Choosing N-representability conditions beyond P, Q and G: 7 electrons in 7 orbitals of ZnOH

ZnOH. It lies in the xy plane. Bond lengths in Å: Zn–O 1.76. We keep 7 electrons in 7 localized ROHF/def2-SVP orbitals of the doublet, and freeze the other 32. Filled in the mean field: 1 = σ(Zn–O), 2 = sp(O), 3 = pz(O). Half filled: 4 = s(Zn). Empty: 5 = p(Zn), 6 = pz(Zn), 7 = σ*(Zn–O).

H = Σ h_pq E_pq + ½ Σ (pq|rs)(E_pq E_rs − δ_qr E_ps), where E_pq = a_p†a_q + b_p†b_q, and a and b annihilate up and down electrons. Our bounds are for this finite model, defined by these rounded integrals, with h_pq = h_qp, (pq|rs) = (qp|rs) = (rs|pq) and all others zero. Repulsion integrals under 10 were replaced by their mean field. All energies are in millihartree.
h11 = −4213, h22 = −4029, h33 = −3847, h44 = −1654, h55 = −1716, h66 = −1761, h77 = −2132, h12 = −304, h14 = 382, h15 = 13, h17 = 593, h24 = −123, h25 = −342, h27 = 59, h36 = 440, h47 = −412, h57 = 3
(11|11) = 790, (11|22) = 599, (11|33) = 647, (11|44) = 257, (11|55) = 310, (11|66) = 320, (11|77) = 454, (22|22) = 824, (22|33) = 663, (22|44) = 212, (22|55) = 265, (22|66) = 268, (22|77) = 375, (33|33) = 718, (33|44) = 221, (33|55) = 267, (33|66) = 288, (33|77) = 390, (44|44) = 347, (44|55) = 312, (44|66) = 313, (44|77) = 279, (55|55) = 356, (55|66) = 314, (55|77) = 307, (66|66) = 358, (66|77) = 310, (77|77) = 355
(12|12) = 47, (13|13) = 81, (14|14) = 23, (15|15) = 11, (16|16) = 12, (17|17) = 82, (23|23) = 64, (25|25) = 22, (27|27) = 16, (36|36) = 34, (37|37) = 16, (45|45) = 56, (46|46) = 56, (47|47) = 40, (56|56) = 21, (57|57) = 29, (67|67) = 28
(11|12) = 20, (11|14) = −96, (11|17) = −140, (11|24) = 19, (11|25) = 52, (11|27) = −25, (11|36) = −77, (11|47) = 84, (22|12) = 57, (22|14) = −71, (22|17) = −120, (22|24) = 40, (22|25) = 100, (22|36) = −104, (22|47) = 69, (22|57) = −15, (33|12) = 30, (33|14) = −79, (33|17) = −124, (33|24) = 29, (33|25) = 69, (33|27) = −11, (33|36) = −109, (33|47) = 72, (44|14) = 13, (44|24) = −12, (44|36) = 13, (44|47) = −37, (55|17) = 14, (55|27) = −13, (66|17) = 10, (66|27) = −13, (66|36) = 11, (77|14) = −26, (77|17) = −32, (77|25) = 13, (77|27) = −16, (77|36) = −19, (77|47) = 29
(12|17) = −12, (12|25) = 13, (12|27) = −12, (12|45) = −10, (12|57) = −17, (13|23) = 38, (13|26) = −13, (13|37) = −15, (13|46) = 15, (13|67) = 25, (14|17) = 37, (14|25) = −14, (14|36) = 21, (14|47) = −16, (15|45) = 17, (15|57) = 12, (16|37) = 11, (16|46) = 16, (16|67) = 10, (17|25) = −28, (17|36) = 40, (17|47) = −16, (23|26) = −17, (25|36) = −20, (36|47) = −13, (45|57) = 17, (46|67) = 16

How cheaply can we bound the energy E of the lowest doublet to within 0.1? The variational 2-RDM (two-electron reduced density matrix) lower bound, or bootstrap, is a semidefinite program. Its unknowns are the one- and two-body moments (expectation values), and it minimizes ⟨H⟩ under conditions that the true state meets. The moments that it finds, the minimizer, need not be those of any state. They can be taken real, and averaged over spin rotations and the changes of orbitals' signs that leave H unchanged. For an open shell, averaging over rotations makes the program smaller but the bound weaker. We start with the sum rules ⟨N⟩ = 7, ⟨E_pq N⟩ = 7⟨E_pq⟩ and ⟨S²⟩ = ¾, and with ⟨O†O⟩ ≥ 0 for every O that removes two electrons (the P condition), adds two (Q) or moves one (G). At each step we try further conditions, going on to larger ones, up to a limit, if none gains much. We shortlist them by their results, and from that list keep the cheapest that meets the target, or else the cheapest that gains at least three quarters as much as the best.

For orbital 1, say, α1 = a1†a1, β1 = b1†b1, α1′ = 1 − α1, n1 = E11, m1 = 2 − n1, q1 = n1 − 1, S1 is its spin, and z1, s1 and d1 project on zero, single and double occupation. A configuration lists the number of electrons in each orbital. The upper bound comes from a trial state, here the lowest doublet eigenvector, at −14907.408. Its main configurations, with their weights rounded down, are 2221000 98.2%, 1211011 0.25%, 0221002 0.17%, 2211010 0.16%, 1121101 0.12%, 2111110 0.11%. Numbers are computed in floating point unless they are called proved. Proved bounds are rounded outwards. Unproved energies and gains can be off by 1 in their last digit, as we round them so that they add up. Working uses the printed numbers, an expectation value given without working uses the unrounded moments, and a 0 may be a small number rounded.

Step 1. P, Q and G give −14910.388, which leaves a gap of 2.980. We show a few of the moments, rounded, in units of 10⁻⁴. We mostly pick ones that differ a lot from the trial state's, or that a test below depends on.
moment | meaning | trial state | minimizer
d7 | σ*(Zn–O) doubly occupied | 24 | 47
m2 | holes in sp(O) | 56 | 91
q4n6 | excess electrons in s(Zn) times electrons in pz(Zn) | −4 | −49
q4n7 | excess electrons in s(Zn) times electrons in σ*(Zn–O) | −2 | −70
S4·S7 | spin correlation of s(Zn) and σ*(Zn–O) | −13 | −32
E21 | an electron from σ(Zn–O) to sp(O) | 48 | 68
E71² | a pair from σ(Zn–O) to σ*(Zn–O) | −834 | −1031
Against the trial state, the minimizer changes the terms of H that move no electrons by +5.75. Among the others, it saves most on moving a pair from σ(Zn–O) to σ*(Zn–O) (−1.62), then an electron from σ(Zn–O) to sp(O) (−0.88), then an electron from s(Zn) to σ*(Zn–O) (−0.69).

Erdahl's T1 condition is ⟨O†O + OO†⟩ ≥ 0 for any sum O of products of three annihilators. The three-body terms cancel. T2 is like T1, but for products of a creator followed by two annihilators. The negative eigenvalues of the whole T1 matrix, over spin orbitals, add up to −629 in those units, with most weight on products of the orbitals 147 (8%), 447 (8%), 137 (7%) and 125 (6%). Those of T2 add up to −2627, led by 6†17 (4%), 7†17 (3%), 7†47 (3%) and 5†17 (3%).

To find the numbered tests, we scan thousands of simple inequalities at the minimizer, and pick a few that it breaks, favouring short ones with a large estimated gain.

(1) An odd number of electrons in pz(Zn) and σ*(Zn–O) leaves a net spin. With Y = 2 q4 + n6 + n7 − 1 and T = S6 + S7, Y + 2Tz is odd, so its square is at least 1, and averaging over rotations gives 3Y² + 4T² ≥ 3.
⟨Y²⟩ = ⟨5 − 4 q4 − n6 − n7 − 4 s4 + 2 d6 + 2 d7 + 4 q4n6 + 4 q4n7 + 2 n6n7⟩ = 50000 − 4(48) − 130 − 128 − 4(9912) + 2(32) + 2(47) + 4(−49) + 4(−70) + 2(88) = 9760
⟨T²⟩ = ⟨¾ s6 + ¾ s7 + 2 S6·S7⟩ = ¾(67) + ¾(35) + 2(−4) = 68.5
⟨3Y² + 4T² − 3⟩ = 3(9760) + 4(68.5) − 30000 = −446, which is impossible. The trial state gives 530. Mixing in 446/976 ≈ 46% of the trial state would repair it, so alone it can close at most that much of the gap.

(2) The spin of σ*(Zn–O) can't pair fully with σ(Zn–O) and s(Zn) at once. They have spin j ≤ 1, and its product with a spin ½ is at least −(j + 1)/2. So S7·(S1 + S4) ≥ −s7.
⟨s7 + S1·S7 + S4·S7⟩ = 35 + (−21) + (−32) = −18, which is impossible. The trial state gives 26.7.

Braces limit O to some orbitals. Three sets in braces give the orbitals for each of O's three factors. We can ask that a few orbitals have a positive reduced density matrix, with only the electron numbers and spins that the other orbitals can complete. Its higher moments are new unknowns, shared with any other condition on those orbitals.
A condition's cost is its number of Lagrange multipliers: one for an equation or inequality, and r(r + 1)/2 for each spin block with r rows, which makes 3724 for P, Q and G. Its least eigenvalue is that of its matrix at the current minimizer, in the moments' units, with a row for each distinct product of operators. Its gain is the rise in the bound when we add it and solve again. A density matrix has a row for each allowed state. Higher moments are chosen to make the least eigenvalue as large as possible, even where kept conditions share them.
To search for good orbitals for a type of condition, we estimate the gains of many choices, solve with up to three of the most promising, and list the best. Other candidates may just take the orbitals of a numbered test. In all we solve with 14 conditions, and list 8.
condition | cost | least eigenvalue | gain
(1) alone | 1 | – | 0.068
(2) for every choice of orbitals | 105 | – | 0.027
density matrix of {4,6,7} | 105 | −1.4 | 0.101
density matrix of {1,4,7} | 105 | −2.3 | 0.551
density matrices of {1,4,7} and {3,4,6} | 210 | −2.3 | 0.692
T1 on {1,2,4,7} | 220 | −26 | 0.159
T2 on {1,4,7} | 423 | −26 | 0.269
T2 on {1,7}†{1,4,6}{1,4,6,7} | 543 | −16 | 0.146
We keep the density matrix of {1,4,7}, and the gap falls to 2.429.

Step 2.
moment | meaning | trial state | minimizer
d6 | pz(Zn) doubly occupied | 15 | 31
s4 | s(Zn) singly occupied | 9943 | 9895
m3n6 | holes in pz(O) times electrons in pz(Zn) | 114 | 161
q4n6 | excess electrons in s(Zn) times electrons in pz(Zn) | −4 | −60
E71² | a pair from σ(Zn–O) to σ*(Zn–O) | −834 | −950

The negative eigenvalues of T1 add up to −365, led by 346 (10%), 245 (7%), 137 (5%) and 125 (5%). Those of T2 add up to −1634, led by 6†17 (3%), 6†36 (2%), 5†36 (2%) and 6†25 (2%).

(3) An odd number of electrons in pz(O), s(Zn) and pz(Zn) leaves a net spin. With Y = m3 − q4 − n6 and T = S3 − S4 + S6, Y + 2Tz is odd, so 3Y² + 4T² ≥ 3.
⟨Y²⟩ = ⟨1 + m3 + n6 + 2 z3 − s4 + 2 d6 − 2 m3q4 − 2 m3n6 + 2 q4n6⟩ = 10000 + 123 + 134 + 2(15) − 9895 + 2(31) − 2(−25) − 2(161) + 2(−60) = 62
⟨T²⟩ = ⟨¾ s3 + ¾ s4 + ¾ s6 − 2 S3·S4 + 2 S3·S6 − 2 S4·S6⟩ = ¾(93) + ¾(9895) + ¾(71) − 2(7) + 2(−57) − 2(12) ≈ 7392
⟨3Y² + 4T² − 3⟩ = 3(62) + 4(7392) − 30000 = −246, which is impossible. The trial state gives 43.

T2′ extends T2 by letting each of its two squares add its own single annihilators, on any of the same orbitals, to O.
(4) This tests the spins and occupations of pz(O), s(Zn) and pz(Zn) with the T2′ operators u = E64a6, v = a3E34 and w = n6a4, writing (u,v) for ⟨u†v + vu†⟩.
(u,u) = ⟨n6 − d6 − 2 S4·S6⟩ = 134 − 31 − 2(12) = 79
(v,v) = ⟨m3 − z3 − 2 S3·S4⟩ = 123 − 15 − 2(7) = 94
(w,w) = ⟨n6 + 2 d6⟩ = 134 + 2(31) = 196
(u,v) = ⟨−¼ m3n6 + S3·S6⟩ = −¼(161) + (−57) ≈ −97
(u,w) = ⟨−½ n6 − d6⟩ = −½(134) − 31 = −98
(v,w) = ⟨½ m3n6⟩ = ½(161) = 80.5
For O = 4u + 3v + w, (O,O) = 16(79) + 9(94) + 196 + 24(−97) + 8(−98) + 6(80.5) = −323, which is impossible. The trial state gives 132.

We solve with 29 conditions, and list 12. From a long list like this one we also drop some at random, but never the best of all.
condition | cost | least eigenvalue | gain
(3) for every choice of orbitals | 105 | – | 0.074
density matrix of {3,4,6} | 105 | −1.2 | 0.141
density matrices of {1,4,7} and {3,4,6} | 210 | −1.2 | 0.141
T1 on {1,3,4,6} | 220 | −18 | 0.129
T2 on {3,4,6} | 423 | −11 | 0.062
T2′ on {3,4,6} | 606 | −11 | 0.071
T2 on {1,3,6,7}†{3,6}{4,7} | 664 | −11 | 0.099
T1 on {1,2,4,5,7} | 875 | −12 | 0.288
T2 on {3,4,6}†{1,4,7}{3,6,7} | 1626 | −12 | 0.203
density matrices of {1,3,4,6} and {2,3,5,6} | 1886 | −0.34 | 0.557
T1 on {1,3,4,5,6,7} | 2695 | −19 | 0.424
T2 on {1,3,6,7}†{3,6,7}{1,4,6,7} | 3906 | −13 | 0.253
We keep the density matrices of {1,3,4,6} and {2,3,5,6}, and the gap falls to 1.872.

Step 3.
moment | meaning | trial state | minimizer
n5 | electrons in p(Zn) | 52 | 80
s4 | s(Zn) singly occupied | 9943 | 9918
m2n5 | holes in sp(O) times electrons in p(Zn) | 44 | 75
q4n5 | excess electrons in s(Zn) times electrons in p(Zn) | −9 | −35
E71² | a pair from σ(Zn–O) to σ*(Zn–O) | −834 | −918

The negative eigenvalues of T1 add up to −224, led by 147 (8%), 137 (7%), 245 (6%) and 347 (5%). Those of T2 add up to −972, led by 5†17 (4%), 6†17 (3%), 7†17 (3%) and 7†56 (2%).

(5) This tests the spins and occupations of sp(O), s(Zn) and p(Zn) with the T1 operators u = a2b4a5, v = a2a4b5, w = b2a4a5 and x = a1a5b7.
(u,u) = ⟨α2β4α5 + α2′β4′α5′⟩ = ⟨¼ m2 + ¼ n5 − ¼ m2q4 − ¼ m2n5 + ¼ q4n5 − ⅓ S2·S4 + ⅓ S2·S5 − ⅓ S4·S5⟩ = 1
(v,v) = ⟨α2α4β5 + α2′α4′β5′⟩ = ⟨¼ m2 + ¼ n5 − ¼ m2q4 − ¼ m2n5 + ¼ q4n5 + ⅓ S2·S4 − ⅓ S2·S5 − ⅓ S4·S5⟩ = 22
(w,w) = ⟨β2α4α5 + β2′α4′α5′⟩ = ⟨¼ m2 + ¼ n5 − ¼ m2q4 − ¼ m2n5 + ¼ q4n5 − ⅓ S2·S4 − ⅓ S2·S5 + ⅓ S4·S5⟩ = 24
(x,x) = ⟨α1α5β7 + α1′α5′β7′⟩ = ⟨½ m1 − ¼ m1n5 − ¼ m1n7 + ¼ n5n7 + ⅓ S1·S5 − ⅓ S1·S7 − ⅓ S5·S7⟩ = 38
(u,v) = ⟨−a4†b5†b4a5⟩ = ⟨⅔ S4·S5⟩ = 5
(u,w) = ⟨−a2†b4†b2a4⟩ = ⟨⅔ S2·S4⟩ = 2
(u,x) = ⟨−a1†b7†b4a2⟩ = ⟨−⅓ E12E74 − ⅙ E72E14⟩ = −7
(v,w) = ⟨−a2†b5†b2a5⟩ = ⟨⅔ S2·S5⟩ = −19
(v,x) = 0
(w,x) = ⟨a1†b7†b2a4⟩ = ⟨⅙ E12E74 + ⅓ E72E14⟩ = 0
For O = 6u − 3v − 2w + x, (O,O) = 36(1) + 9(22) + 4(24) + 38 − 36(5) − 24(2) + 12(−7) + 12(−19) − 6(0) − 4(0) = −172, which is impossible. The trial state gives 124.

Three-positivity is ⟨O†O⟩ ≥ 0 for every O with terms of degree one and three, with the three-body moments as new unknowns.
We solve with 11 conditions, and list 7.
condition | cost | least eigenvalue | gain
T1 on {5}{1,2}{4,7} | 46 | −4.4 | 0.022
density matrices of {1,2,5}, {2,4,5}, {2,5,7} and {3,6,7} | 420 | −0.47 | 0.091
T1 on {1,2,4,5,7} | 875 | −10 | 0.237
three-positivity on {2,4,5} | 1094 | −2.3 | 0.023
T1 on {1,3,4,5,6,7} | 2695 | −7.1 | 0.131
all of T1 | 6958 | −13 | 0.639
T2 on {1,2,4,5,7}†{1,2,4,5}{1,2,4,5,7} | 8535 | −15 | 0.469
We keep all of T1, and the gap falls to 1.233.

Step 4.
moment | meaning | trial state | minimizer
m3 | holes in pz(O) | 96 | 116
n5 | electrons in p(Zn) | 52 | 70
S1·S4 | spin correlation of σ(Zn–O) and s(Zn) | 2 | −7
E74 | an electron from s(Zn) to σ*(Zn–O) | 90 | 101
E71² | a pair from σ(Zn–O) to σ*(Zn–O) | −834 | −902
Against the trial state, the minimizer changes the terms of H that move no electrons by +2.72. Among the others, it saves most on moving an electron from s(Zn) to σ*(Zn–O) (−0.59), then a pair from σ(Zn–O) to σ*(Zn–O) (−0.56), then an electron from σ(Zn–O) to sp(O) (−0.32).

The negative eigenvalues of T2 add up to −214, led by 7†17 (4%), 6†17 (3%), 4†14 (3%) and 6†37 (3%).

Doublet or quartet limits O to that spin. The stability condition is ⟨[O†, [H, O]]⟩ ≥ 0 for every combination O of the E_pq, which keeps N and S and so can't lower the energy.
condition | cost | least eigenvalue | gain
density matrices of {1,2,3}, {1,2,4}, {1,2,5} and {1,2,6} | 420 | 0.03 | 0.000
stability condition | 1225 | – | 0.000
quartet T2 on {1,2,3,4,6,7}†{1,3,4,5,6,7}{2,3,4,5,6,7} | 8001 | −2.7 | 0.062
T2 on {1,2,4,5,7}†{1,2,4,5}{1,2,4,5,7} | 8535 | −4.1 | 0.087
T2 on {1,2,4,5,7} | 9150 | −4.3 | 0.096
T2′ on {1,3,4,6,7} | 10455 | −4.8 | 0.092
T2 on {1,2,4,5,6,7}†{1,4,5,6,7}{1,2,4,5,6,7} | 26250 | −4.5 | 0.133
We keep T2 on {1,2,4,5,6,7}†{1,4,5,6,7}{1,2,4,5,6,7}, and the gap falls to 1.100.

Step 5.
moment | meaning | trial state | minimizer
n5 | electrons in p(Zn) | 52 | 70
q4 | excess electrons in s(Zn) | 20 | 7
S1·S4 | spin correlation of σ(Zn–O) and s(Zn) | 2 | −6
E74 | an electron from s(Zn) to σ*(Zn–O) | 90 | 102
E71² | a pair from σ(Zn–O) to σ*(Zn–O) | −834 | −881

The negative eigenvalues of T2 add up to −143, led by 6†17 (5%), 7†17 (5%), 6†37 (5%) and 4†14 (4%).

condition | cost | least eigenvalue | gain
density matrices of {1,2,3}, {1,2,4}, {1,2,5} and {1,2,6} | 420 | 0.03 | 0.000
stability condition | 1225 | – | 0.000
T2 on {1,2,4,5,7} | 9150 | −0.24 | 0.002
all of T2 | 69874 | −8.2 | 0.513
The last addition has cut the gain of T2 on {1,2,4,5,7} from 0.096 to 0.002. We keep all of T2, and the gap falls to 0.587.

We stop here, as the conditions have grown too costly.

These five additions cost 105073, and fall short of the target. Leaving out each addition in turn would lose 0.004, 0.012, 0.008, 0.000 and 0.513. For comparison, P, Q and G would leave 1.524 with all of T1 at a cost of 6958, or 0.142 with all of T2′ at a cost of 74781.

For the member of the multiplet with Sz = S, which S₊ annihilates, instead of the average over rotations, P, Q and G alone would cost 10675 and leave an energy gap of 1.090.

For the conditions that we kept, the Lagrange multipliers write H as a constant plus terms with nonnegative expectation values (a sum-of-squares certificate, too long to print). Rounding them and the trial state, checking in exact arithmetic and rounding the result outwards proves −14907.995 ≤ E ≤ −14907.407.
Evaluating the certificate in the trial state shows where the remaining gap is, rounded so as to add up: 0.017 in P, 0.026 in Q, 0.115 in G, 0.002 in the density matrix of {1,4,7}, 0.031 in the density matrices of {1,3,4,6} and {2,3,5,6}, 0.023 in all of T1 and 0.373 in all of T2. The other condition has under 0.001.